Two-electron density-matrix bounds for quartet CrP at 2.5 Å, (9e, 9o)

The bond is stretched from 2.11 to 2.5 Å. H is the Coulomb Hamiltonian of 9 electrons in the 9 natural orbitals of a ⁴A₂ CASSCF/cc-pVDZ solution, with 15 inner orbitals (9 a₁, 3 b₁, 3 b₂) kept full. This finite model is defined by its integrals in double precision, and its lower bounds say nothing about the continuum.

Orbitals (C2v labels; main atomic weights):
1 (a₁): σ; P 3p 74%, Cr 4s 18%
2 (b₁), 3 (b₂): π; P 3p 52%, Cr 3d 48%
4 (a₁), 5 (a₂): Cr 3dδ
6 (a₁): σ on Cr; Cr 3d 80%, Cr 4s 20%
7 (b₁), 8 (b₂): π*; Cr 3d 53%, P 3p 47%
9 (a₁): σ*; Cr 4s 60%, P 3p 24%

The determinant Φ with occupations |222111000⟩ and unpaired spins up lies at −1383.7296 hartree. E is H's lowest quartet eigenvalue, in millihartree (mEh) from there, and −E will be called the correlation energy. How closely does each positivity condition bound E, and what does it forbid?

Energy bounds are rounded outwards (lower ones down, upper ones up). The gaps and percentages that follow come from the printed numbers, and are rounded down where marked ≥.

⟨H⟩ is linear in the one- and two-electron density matrices (the moments), so its minimum under conditions that every state obeys is a lower bound, here certified in interval arithmetic. The minimizing moments are called the optimum. With annihilators a, occupations n = a†a and their total N, ⟨B†B⟩ ≥ 0 for any linear combination B of monomials aa (D), a†a† (Q) or a†a (G). For aaa (T1) or a†aa (T2), the three-electron terms cancel in ⟨B†B + BB†⟩ ≥ 0. With S_z = S = 3/2, the sum rules are ⟨X(N↑ − 6)⟩ = ⟨X(N↓ − 3)⟩ = ⟨XS₊⟩ = 0 for X = 1 or a†a. They fix 15 ↑↑, 18 ↑↓ and 3 ↓↓ electron pairs, and 3, 18 and 15 hole pairs. The 1,279 distinct moments fill blocks of these sizes.
operators | A₁ | A₂ | B₁ | B₂
D, Q, ΔS_z = 0 | 25 | 16 | 20 | 20
D, Q, ΔS_z = ±1 | 8 | 8 | 10 | 10
G, ΔS_z = 0 | 50 | 32 | 40 | 40
G, ΔS_z = ±1 | 25 | 16 | 20 | 20
T1, ΔS_z = ±1/2 | 80 | 80 | 82 | 82
T1, ΔS_z = ±3/2 | 16 | 24 | 22 | 22
T2, ΔS_z = ±1/2 | 276 | 249 | 264 | 264
T2, ΔS_z = ±3/2 | 80 | 80 | 82 | 82

H couples Φ by V = 40 mEh to a function with occupations |212111100⟩ that lies Δ = 43 above it, so those two alone reach about Δ/2 − √(V² + Δ²/4) = −24. Full CI (1,472 ⁴A₂ functions) gives a state Ψ with the leading weights |222111000⟩ 0.227, |212111100⟩ 0.135, |221111010⟩ 0.135, |211111110⟩ 0.115, |202111200⟩ 0.076, |220111020⟩ 0.076 and occupations 1.870, 1.309, 1.309, 1.000, 1.000, 0.999, 0.691, 0.691, 0.131. With such a weight, Φ may lie well above the Hartree–Fock determinant, which would make relative gaps look smaller. Ψ proves E ≤ −357.51 and is numerically exact, so a lower bound's gap to that is its own slack. Among cheaper upper bounds, CISD (154 functions) gives −262, CISDT (610 functions) gives −321 and CISDTQ (1,165 functions) gives −351.5, with excitations counted by orbital occupations.

In the ladder, Pauli caps each spin orbital at one electron. An eigenvalue is the least value of a condition's mean square over B with coefficients of norm 1, and the last column has those below −10⁻⁵ of the next two conditions, at each optimum.
conditions | E ≥ | gap | gap over −E | seconds | eigenvalues
D | −5027 | 4669.49 | 1306% | 2.0 | Q −1.8, G −7.2
D+Pauli | −5016 | 4658.49 | 1303% | 1.1 | Q −1.0, G −5.3
DQ | −2338 | 1980.49 | 554% | 2.2 | G −2.0, T1 −0.45
DG | −384.8 | 27.29 | 7.6% | 2.3 | Q −0.098, T1 −0.10
DQG | −378.7 | 21.19 | 5.9% | 2.0 | T1 −0.034, T2 −0.066
DQG+T1 | −371.57 | 14.06 | 3.9% | 3.8 | T2 −0.030
DQG+T2 | −361.86 | 4.35 | 1.2% | 24 | T1 −0.011
DQG+T1+T2 | −361.21 | 3.70 | 1.0% | 23 | –

The D+Pauli optimum violates Q, for example on orbitals 4, 5 [Cr 3dδ]. For B = a†₄↑a†₅↑, B†B = (1−n₄↑)(1−n₅↑) = 1 − n₄↑ − n₅↑ + n₄↑n₅↑ has the mean 0.005 in Ψ, but −1.000 in that optimum. In all, Q closes 57% of the D+Pauli gap. Imposing this inequality alone gives E ≥ −4997, or 0.7% of the gain from Q. All of Q on these 2 orbitals gives E ≥ −4996, or 0.7% of that gain.

The DQ optimum violates G, for example on orbitals 6 [σ on Cr] and 9 [σ*]. Take B₁ = a†₉↓a₆↑ and B₂ = a†₆↓a₉↑.
rounded mean of | Ψ | DQ
B₁†B₁ = n₆↑(1−n₉↓) = n₆↑ − n₆↑n₉↓ | 0.872 | 0.017
B₂†B₂ = (1−n₆↓)n₉↑ = n₉↑ − n₆↓n₉↑ | 0.062 | −0.002
B₁†B₂ = a†₆↑a₉↓a†₆↓a₉↑ = −a†₆↑a†₆↓a₉↓a₉↑ | 0.000 | 0.558
The last column's −0.002 for B₂ is already impossible, and the cross term makes it worse. For B = B₁ − B₂, ⟨B†B⟩ = 0.017 − 0.002 − 2×0.558 = −1.101, against 0.934 in Ψ. In all, G closes 99% of the DQ gap. Imposing this 2×2 block alone gives E ≥ −2335, or 0.2% of the gain from G. All of G on these 2 orbitals gives E ≥ −2331, or 0.4% of that gain.

Q closes 22% of the DG gap. Its eigenvalue −0.098 at that optimum belongs to B = 0.48 a†₁↑a†₁↓ − 0.36 a†₂↓a†₇↑ − 0.36 a†₃↓a†₈↑ + 0.35 a†₂↑a†₂↓ + 0.35 a†₃↑a†₃↓ + …

The DQG optimum violates T1, for example on orbitals 1 [σ], 6 [σ on Cr] and 9 [σ*]. For B = a₉↑a₆↑a₁↑ (braces are anticommutators), {B†, B} = n₁↑n₆↑n₉↑ + (1−n₁↑)(1−n₆↑)(1−n₉↑) = 1 − n₁↑ − n₆↑ − n₉↑ + n₁↑n₆↑ + n₁↑n₉↑ + n₆↑n₉↑ has the mean 0.015 in Ψ, but −0.008 in that optimum. In all, T1 closes 34% of the DQG gap. Imposing this inequality alone gains next to nothing. All of T1 on these 3 orbitals gives E ≥ −378.3, or 5.6% of the gain from T1.

The DQG optimum violates T2, for example on orbitals 1 [σ], 6 [σ on Cr] and 9 [σ*]. For B = a†₆↑a₉↓a₁↓, {B†, B} = n₁↓(1−n₆↑)n₉↓ + (1−n₁↓)n₆↑(1−n₉↓) = n₆↑ − n₁↓n₆↑ + n₁↓n₉↓ − n₆↑n₉↓ has the mean 0.015 in Ψ, but −0.010 in that optimum. In all, T2 closes 79% of the DQG gap. Imposing this inequality alone gains next to nothing. All of T2 on these 3 orbitals gives E ≥ −378.3, or 2.4% of the gain from T2.

The DQG+T1 optimum violates T2, for example on orbitals 4, 5 [Cr 3dδ] and 6 [σ on Cr]. Take B₁ = a†₆↑a₅↓a₄↑, B₂ = a†₆↑a₅↑a₄↓ and B₃ = a†₆↓a₅↓a₄↓.
rounded mean of | Ψ | DQG+T1
{B₁†, B₁} = n₄↑n₅↓(1−n₆↑) + (1−n₄↑)(1−n₅↓)n₆↑ = n₆↑ + n₄↑n₅↓ − n₄↑n₆↑ − n₅↓n₆↑ | 0.0661 | 0.0596
{B₂†, B₂} = n₄↓n₅↑(1−n₆↑) + (1−n₄↓)(1−n₅↑)n₆↑ | 0.0661 | 0.0596
{B₃†, B₃} = n₄↓n₅↓(1−n₆↓) + (1−n₄↓)(1−n₅↓)n₆↓ | 0.0678 | 0.0579
{B₁†, B₂} = [(1−n₆↑) + n₆↑]a†₄↑a†₅↓a₅↑a₄↓ = a†₄↑a†₅↓a₅↑a₄↓ | 0.0661 | 0.0491
{B₁†, B₃} = −[n₅↓ + (1−n₅↓)]a†₄↑a†₆↓a₆↑a₄↓ = −a†₄↑a†₆↓a₆↑a₄↓ | −0.0661 | −0.0576
{B₂†, B₃} = −[n₄↓ + (1−n₄↓)]a†₅↑a†₆↓a₆↑a₅↓ = −a†₅↑a†₆↓a₆↑a₅↓ | −0.0661 | −0.0576
For B = B₁ + B₂ + 2B₃, the last column gives ⟨B†B + BB†⟩ = 0.0596 + 0.0596 + 4×0.0579 + 2×0.0491 − 4×0.0576 − 4×0.0576 = −0.0118, against 0.0068 in Ψ. In all, T2 closes 74% of the DQG+T1 gap. Imposing this 3×3 block alone gains next to nothing. All of T2 on these 3 orbitals gives E ≥ −371.55, or 0.2% of the gain from T2.

The optima's moments, here and above, are uncertified. In this selection, n with no arrow counts both spins, and S is an orbital's spin.
rounded mean of | Ψ | DQG+T1+T2 | DQG+T1 | DQG | DQ
n₁ | 1.870 | 1.846 | 1.832 | 1.827 | 1.006
n₂, n₃ | 1.309 | 1.338 | 1.355 | 1.365 | 1.010
n₄, n₅ | 1.000 | 0.999 | 0.988 | 0.988 | 1.000
n₆ | 0.999 | 0.990 | 0.982 | 0.984 | 1.016
n₇, n₈ | 0.691 | 0.663 | 0.660 | 0.644 | 0.990
n₉ | 0.131 | 0.164 | 0.180 | 0.196 | 0.978
a†₇↑a†₇↓a₂↓a₂↑ | −0.289 | −0.280 | −0.280 | −0.281 | −0.252
a†₉↑a†₉↓a₁↓a₁↑ | −0.141 | −0.151 | −0.169 | −0.179 | 0.097
a†₉↑a†₉↓a₂↓a₂↑ | −0.005 | −0.005 | −0.009 | −0.022 | −0.058
S₄·S₅ | 0.250 | 0.249 | 0.242 | 0.241 | 0.153
S₄·S₆ | 0.249 | 0.244 | 0.241 | 0.243 | 0.110

So −361.21 ≤ E ≤ −357.51. CISD provably holds at least 262/378.7 ≥ 69.1% of the correlation energy by DQG, and 262/361.21 ≥ 72.5% by DQG+T1+T2.